Two-electron density-matrix bounds for CHNO₂S (SMILES S=C[N+](=O)[O-]), (10e, 9o)

The model geometry is planar Cs, with these bond lengths in Å: C–S 1.60; C–N 1.46; N–O1 1.21; N–O2 1.20; C–H 1.08. Angles: S–C–N 121°, O1–N–C 115°, O2–N–C 118°, H–C–N 113°. Dihedral: S–C–N–O1 180°. H is the Coulomb Hamiltonian of 10 electrons in the 9 natural orbitals of a ¹A′ CASSCF/def2-SVP solution, with 18 inner orbitals (17 a′, 1 a″) kept full. This finite model is defined by its integrals in double precision, and its lower bounds say nothing about the continuum.

Orbitals (Cs labels; main atomic weights):
1 (a″): π(N–O); N 2p 59%, O1 2p 20%
2 (a′): σ(C–H); H 1s 37%, C 2s 30%, C 2p 26%
3 (a′): σ(C–S); S 3p 45%, C 2p 42%
4 (a″): π(C–S); S 3p 53%, C 2p 44%
5 (a″): nonbonding π; O 2p 99%
6 (a″): π*(N–O); N 2p 28%, O1 2p 26%, O2 2p 25%
7 (a″): π*(C–S, C–N); C 2p 47%, S 3p 34%
8 (a′): σ*(C–S); S 3p 41%, C 2s 25%, C 2p 18%
9 (a′): σ*(C–H); H 1s 54%, C 2p 27%

The determinant Φ with occupations |222220000⟩ lies at −639.6497 hartree. E is H's lowest singlet eigenvalue, in millihartree (mEh) from there, and −E will be called the correlation energy. How closely does each positivity condition bound E, and what does it forbid?

Energy bounds are rounded outwards (lower ones down, upper ones up). The gaps and percentages that follow come from the printed numbers, and are rounded down where marked ≥.

⟨H⟩ is linear in the one- and two-electron density matrices (the moments), so its minimum under conditions that every state obeys is a lower bound, here certified in interval arithmetic. The minimizing moments are called the optimum. With annihilators a, occupations n = a†a and their total N, ⟨B†B⟩ ≥ 0 for any linear combination B of monomials aa (D), a†a† (Q) or a†a (G). For aaa (T1) or a†aa (T2), the three-electron terms cancel in ⟨B†B + BB†⟩ ≥ 0. The moments are spin-invariant, and obey the sum rules ⟨X(N − 10)⟩ = ⟨XS_z⟩ = 0 for X = 1 or a†a. So the 10 electrons form 15 singlet and 30 triplet pairs, and the 8 holes 10 and 18. The 906 distinct moments fill blocks of these sizes.
operators | A′ | A″
D, Q, spin 0 | 25 | 20
D, Q, spin 1 | 16 | 20
G, spin 0 | 41 | 40
G, spin 1 | 41 | 40
T1, spin 1/2 | 120 | 120
T1, spin 3/2 | 44 | 40
T2, spin 1/2 | 364 | 365
T2, spin 3/2 | 164 | 160

H couples Φ by V = 163 mEh to a function with occupations |222202000⟩ that lies Δ = 571 above it, so those two alone reach about Δ/2 − √(V² + Δ²/4) = −43. Full CI (2,676 ¹A′ functions) gives a state Ψ with the leading weights |222220000⟩ 0.868, |222202000⟩ 0.052, |222020200⟩ 0.019, |222021100⟩ 0.013, |222201100⟩ 0.0082, |221120110⟩ 0.0079 and occupations 1.988, 1.981, 1.975, 1.909, 1.871, 0.151, 0.082, 0.024, 0.019. Ψ proves E ≤ −139.512 and is numerically exact, so a lower bound's gap to that is its own slack. Among cheaper upper bounds, CISD (121 functions) gives −128.1, CISDT (541 functions) gives −128.9 and CISDTQ (1,395 functions) gives −139.11.

In the ladder, Pauli caps each spin orbital at one electron. An eigenvalue is the least value of a condition's mean square over B with coefficients of norm 1, and the last column has those below −10⁻⁵ of the next two conditions, at each optimum.
conditions | E ≥ | gap | gap over −E | seconds | eigenvalues
D | −6309 | 6169.488 | 4422% | 0.4 | Q −3.7, G −19
D+Pauli | −4749 | 4609.488 | 3304% | 0.3 | Q −1.0, G −7.8
DQ | −579 | 439.488 | 315% | 0.4 | G −1.7, T1 −0.45
DG | −173.4 | 33.888 | 24% | 0.5 | Q −0.10, T1 −0.10
DQG | −149.58 | 10.068 | 7.2% | 0.6 | T1 −0.0070, T2 −0.010
DQG+T1 | −142.65 | 3.138 | 2.2% | 1.3 | T2 −0.0075
DQG+T2 | −139.809 | 0.297 | 0.21% | 12 | T1 −0.00002
DQG+T1+T2 | −139.807 | 0.295 | 0.21% | 14 | –

D alone lets orbital 1 [π(N–O)] hold 4.42 electrons, and Pauli closes 25% of the D gap.

The D+Pauli optimum violates Q, for example on orbital 5 [nonbonding π]. For B = a†₅↑a†₅↓, B†B = (1−n₅↑)(1−n₅↓) = 1 − n₅↑ − n₅↓ + n₅↑n₅↓ has the mean 0.065 in Ψ, but −0.994 in that optimum. In all, Q closes 90% of the D+Pauli gap. Imposing this inequality alone gives E ≥ −4465, or 6.8% of the gain from Q.

The DQ optimum violates G, for example on orbitals 6 [π*(N–O)] and 8 [σ*(C–S)]. For B = a†₆↑a₈↓, B†B = (1−n₆↑)n₈↓ = n₈↓ − n₆↑n₈↓ has the mean 0.010 in Ψ, but −0.244 in that optimum. In all, G closes 98% of the DQ gap. Imposing this inequality alone gains next to nothing. All of G on these 2 orbitals gains next to nothing.

The DG optimum violates Q, for example on orbitals 4 [π(C–S)], 5 [nonbonding π] and 6 [π*(N–O)]. Take B₁ = a†₆↑a†₆↓, B₂ = a†₅↑a†₅↓ and B₃ = a†₄↑a†₄↓.
rounded mean of | Ψ | DG
B₁†B₁ = (1−n₆↑)(1−n₆↓) = 1 − n₆↑ − n₆↓ + n₆↑n₆↓ | 0.911 | 0.870
B₂†B₂ = (1−n₅↑)(1−n₅↓) = 1 − n₅↑ − n₅↓ + n₅↑n₅↓ | 0.065 | 0.042
B₃†B₃ = (1−n₄↑)(1−n₄↓) = 1 − n₄↑ − n₄↓ + n₄↑n₄↓ | 0.038 | 0.034
B₁†B₂ = a₆↓a₆↑a†₅↑a†₅↓ = a†₅↑a†₅↓a₆↓a₆↑ | −0.225 | −0.231
B₁†B₃ = a₆↓a₆↑a†₄↑a†₄↓ = a†₄↑a†₄↓a₆↓a₆↑ | −0.050 | −0.089
B₂†B₃ = a₅↓a₅↑a†₄↑a†₄↓ = a†₄↑a†₄↓a₅↓a₅↑ | 0.004 | −0.051
For B = B₁ + 2B₂ + 2B₃, the last column gives ⟨B†B⟩ = 0.870 + 4×0.042 + 4×0.034 − 4×0.231 − 4×0.089 − 8×0.051 = −0.514, against 0.255 in Ψ. In all, Q closes 70% of the DG gap. Imposing this 3×3 block alone gives E ≥ −172.5, or 3.8% of the gain from Q. All of Q on these 3 orbitals gives E ≥ −172.3, or 4.6% of that gain.

The DQG optimum violates T1, for example on orbitals 2 [σ(C–H)], 5 [nonbonding π], 8 [σ*(C–S)] and 9 [σ*(C–H)]. Take B₁ = a₈↑a₅↓a₂↑ and B₂ = a₉↑a₅↓a₂↑ (braces are anticommutators).
rounded mean of | Ψ | DQG
{B₁†, B₁} = n₂↑n₅↓n₈↑ + (1−n₂↑)(1−n₅↓)(1−n₈↑) = 1 − n₂↑ − n₅↓ − n₈↑ + n₂↑n₅↓ + n₂↑n₈↑ + n₅↓n₈↑ | 0.0102 | 0.0058
{B₂†, B₂} = n₂↑n₅↓n₉↑ + (1−n₂↑)(1−n₅↓)(1−n₉↑) | 0.0023 | −0.0001
{B₁†, B₂} = [n₂↑n₅↓ − (1−n₂↑)(1−n₅↓)]a†₈↑a₉↑ = −(1 − n₂↑ − n₅↓)a†₈↑a₉↑ | 0.0026 | 0.0047
The last column's −0.0001 for B₂ is already impossible, and the cross term makes it worse. For B = B₁ − B₂, ⟨B†B + BB†⟩ = 0.0058 − 0.0001 − 2×0.0047 = −0.0037, against 0.0073 in Ψ. In all, T1 closes 69% of the DQG gap. Imposing this 2×2 block alone gives E ≥ −149.56, or 0.3% of the gain from T1. All of T1 on these 4 orbitals gives E ≥ −149.53, or 0.7% of that gain.

The DQG optimum violates T2, for example on orbitals 1 [π(N–O)], 5 [nonbonding π], 6 [π*(N–O)] and 7 [π*(C–S, C–N)]. Take B₁ = a†₁↓a₇↑a₅↑, B₂ = a†₅↓a₆↑a₁↑ and B₃ = a†₅↓a₇↑a₁↑, with {B₁†, B₂} = 0.
rounded mean of | Ψ | DQG
{B₁†, B₁} = (1−n₁↓)n₅↑n₇↑ + n₁↓(1−n₅↑)(1−n₇↑) = n₁↓ − n₁↓n₅↑ − n₁↓n₇↑ + n₅↑n₇↑ | 0.0591 | 0.0643
{B₂†, B₂} = n₁↑(1−n₅↓)n₆↑ + (1−n₁↑)n₅↓(1−n₆↑) | 0.0613 | 0.0603
{B₃†, B₃} = n₁↑(1−n₅↓)n₇↑ + (1−n₁↑)n₅↓(1−n₇↑) | 0.0115 | 0.0053
{B₁†, B₃} = −[n₇↑ + (1−n₇↑)]a†₅↑a†₅↓a₁↓a₁↑ = −a†₅↑a†₅↓a₁↓a₁↑ | −0.0180 | −0.0193
{B₂†, B₃} = [n₁↑(1−n₅↓) − (1−n₁↑)n₅↓]a†₆↑a₇↑ = (n₁↑ − n₅↓)a†₆↑a₇↑ | −0.0138 | −0.0157
For B = B₁ + B₂ + 3B₃, the last column gives ⟨B†B + BB†⟩ = 0.0643 + 0.0603 + 9×0.0053 − 6×0.0193 − 6×0.0157 = −0.0377, against 0.0331 in Ψ. In all, T2 closes 97% of the DQG gap. Imposing this 3×3 block alone gives E ≥ −149.52, or 0.6% of the gain from T2. All of T2 on these 4 orbitals gives E ≥ −148.87, or 7.3% of that gain.

The DQG+T1 optimum violates T2, for example on orbitals 1 [π(N–O)], 6 [π*(N–O)] and 7 [π*(C–S, C–N)]. Take B₁ = a†₁↓a₆↑a₁↑ and B₂ = a†₁↓a₇↑a₁↑.
rounded mean of | Ψ | DQG+T1
{B₁†, B₁} = n₁↑(1−n₁↓)n₆↑ + (1−n₁↑)n₁↓(1−n₆↑) = n₁↓ − n₁↑n₁↓ + n₁↑n₆↑ − n₁↓n₆↑ | 0.0001 | 0.0000
{B₂†, B₂} = n₁↑(1−n₁↓)n₇↑ + (1−n₁↑)n₁↓(1−n₇↑) | 0.0004 | −0.0001
{B₁†, B₂} = [n₁↑(1−n₁↓) − (1−n₁↑)n₁↓]a†₆↑a₇↑ = (n₁↑ − n₁↓)a†₆↑a₇↑ | −0.0001 | −0.0004
The last column's −0.0001 for B₂ is already impossible, and the cross term makes it worse. For B = B₁ + B₂, ⟨B†B + BB†⟩ = 0.0000 − 0.0001 − 2×0.0004 = −0.0009, against 0.0003 in Ψ. In all, T2 closes 91% of the DQG+T1 gap. Imposing this 2×2 block alone gains next to nothing. All of T2 on these 3 orbitals gains next to nothing.

The optima's moments, here and above, are uncertified. In this selection, n with no arrow counts both spins, and S is an orbital's spin.
rounded mean of | Ψ | DQG+T1+T2 | DQG+T1 | DQG | DQ
n₁ | 1.988 | 1.988 | 1.987 | 1.983 | 1.671
n₂ | 1.981 | 1.981 | 1.980 | 1.977 | 1.570
n₃ | 1.975 | 1.975 | 1.972 | 1.973 | 1.569
n₄ | 1.909 | 1.909 | 1.904 | 1.895 | 1.573
n₅ | 1.871 | 1.870 | 1.870 | 1.865 | 1.086
n₆ | 0.151 | 0.151 | 0.157 | 0.163 | 1.032
n₇ | 0.082 | 0.082 | 0.085 | 0.094 | 0.638
n₈ | 0.024 | 0.025 | 0.026 | 0.027 | 0.431
n₉ | 0.019 | 0.019 | 0.019 | 0.022 | 0.430
a†₆↑a†₆↓a₅↓a₅↑ | −0.225 | −0.225 | −0.226 | −0.227 | 0.000
a†₇↑a†₇↓a₄↓a₄↑ | −0.141 | −0.141 | −0.140 | −0.143 | −0.207
a†₉↑a†₉↓a₂↓a₂↑ | −0.067 | −0.068 | −0.067 | −0.076 | −0.084
S₆·S₇ | −0.017 | −0.017 | −0.018 | −0.017 | 0.027
S₃·S₈ | −0.007 | −0.007 | −0.008 | −0.008 | 0.014

So −139.807 ≤ E ≤ −139.512. CISD provably holds at least 128.1/149.58 ≥ 85.6% of the correlation energy by DQG, and 128.1/139.807 ≥ 91.6% by DQG+T1+T2.